Two-sided bounds on the π ionization energies of salicylic acid

Salicylic acid, C₇H₆O₃, has the SMILES OC(=O)c1ccccc1O, whose order numbers its heavy atoms. It is held planar, with these (y, z) in Å: O1 (−1.37, 2.52), C2 (−0.14, 1.98), O3 (0.86, 2.70), C4 (−0.11, 0.52), C5 (−1.30, −0.25), C6 (−1.25, −1.63), C7 (0, −2.28), C8 (1.18, −1.55), C9 (1.15, −0.15), O10 (2.32, 0.51), H on O1 (−1.24, 3.49), H on O10 (2.11, 1.48). The other hydrogens lie on the outer bisectors, with C–H = 1.09 Å. Ĥ is the Coulomb Hamiltonian of 8 of its 12 valence π electrons (64 electrons in all are frozen) in 8 orbitals: π₃² π₄² π₅² π₆² of Hartree–Fock (RHF) in 6-31G, and the 4 virtual π combinations closest to the STO-3G space. Its rounded integrals define a finite-basis problem, not the continuum one. Energies are in eV, with totals counted from E(RHF) = −492.977 Eh. The Fock levels are π₃ −13.78 (43% on O3), π₄ −13.37 (21% on C6), π₅ −9.97 (30% on C4), π₆ −8.95 (30% on C6), π₇ 3.51 (26% on C2), π₈ 6.08, π₉ 7.54 (32% on C2) and π₁₀ 12.11. Percentages are uncertified weights of orbitals on atoms and, below, of vectors in excitations i → a of the RHF determinant (only the largest are listed).

ψ is the lowest of 1764 ¹A′ states (in Cs). Bound the vertical ionization energies I₁ ≤ I₂ ≤ …, counted within each symmetry, to ²A″ states of C₇H₆O₃⁺ in the same orbitals, with trial spaces of up to n + 1 holes and n particles (1h, 2h1p, …) and sharp floors under higher levels. Bounds are rounded outwards. Widths are taken from the printed bounds; other table entries, intermediate steps and diagnostics use unrounded values.

As exceptions, the intervals for I + ε and comparisons between bounds come from the printed numbers. In the tables, the Ritz value θ₁ is an upper bound, and so is rounded up.

A converged Temple bound fixes ψ's energy at −1.8696. Counted from there, Ritz values θ_j are upper bounds on I_j. Let W be the Gram matrix of their residuals, with W₁₁ = σ₁². Let β_m be level m + 1, rounded down after an untimed diagonalization and proved by a Cholesky factorization, so that I_(m+1) ≥ β_m. If θ_m < β_m, the eigenvalues of the m×m matrix θ_j δ_jk − W_jk/√((β_m − θ_j)(β_m − θ_k)) are lower bounds on I₁ to I_m (Lehmann; Temple for m = 1).

²A″ has 2352 states, beginning with 89% π₆ hole, 88% π₅ hole, 73% π₄ hole and 75% π₃ hole, and β₁ = 9.81, β₂ = 12.25 and β₃ = 12.91. The bare π₆ hole has θ = 8.947 + 1.870, and 25% of its variance is from 2h1p terms; its largest part is 6.5% π₃² π₆ → π₇ π₉. At 3h2p, θ₁ = 8.969, θ₂ = 9.925, W₁₁ = 3.812, W₂₂ = 3.953 and |W₁₂| = 0.1341. Temple gives I₁ ≥ 8.969 − 3.812/(9.81 − 8.969) ≈ 4.43. For m = 2 the diagonal is 8.969 − 3.812/3.281 = 7.81 and 9.925 − 3.953/2.325 = 8.22, and the coupling 0.1341/√(3.281×2.325) = 0.0486, so I₁ ≥ 7.80 and I₂ ≥ 8.23.
space | size | ms | θ₁ | σ₁ | I₁ ≥ (m = 1) | I₁ ≥ (m = 2) | I₁ ≥ (m = 3) | I₂ without β₁ | I₃ without β₂
1h | 4 | 9 | 10.82 | 6.09 | – | −79.85 | – | [−15.03, 11.84] | ≤ 15.25
2h1p | 68 | 6 | 10.12 | 5.32 | – | −12.05 | – | [−3.10, 11.05] | ≤ 13.69
3h2p | 412 | 14 | 8.97 | 1.95 | 4.43 | 7.80 | −0.40 | [8.23, 9.93] | [8.60, 12.44]
4h3p | 1176 | 150 | 8.91 | 1.27 | 7.11 | 8.41 | 8.43 | [9.21, 9.86] | [9.35, 12.30]
5h4p | 1940 | 580 | 8.870 | 0.267 | 8.793 | 8.848 | 8.851 | [9.795, 9.820] | [12.08, 12.26]
6h5p | 2284 | 1100 | 8.8683 | 0.125 | 8.8516 | 8.8636 | 8.8643 | [9.8138, 9.8184] | [12.216, 12.252]
At 6h5p, m = 3 is 4.2 times as tight as Temple. At 3h2p, m = 3 is 2.1 times looser than Temple.

The best bounds, including those from β, compare with Koopmans' theorem (ε is the Fock level, as rounded) as follows, for the distinct tabulated levels enclosed to within 2 eV:
state | largest part | I | width/I | Koopmans' −ε | I + ε
1 ²A″ | 89% π₆ hole | [8.8643, 8.8683] | 0.045% | 8.95 | [−0.0857, −0.0817]
2 ²A″ | 88% π₅ hole | [9.8138, 9.8184] | 0.047% | 9.97 | [−0.1562, −0.1516]
3 ²A″ | 73% π₄ hole | [12.25, 12.252] | 0.016% | 13.37 | [−1.120, −1.118]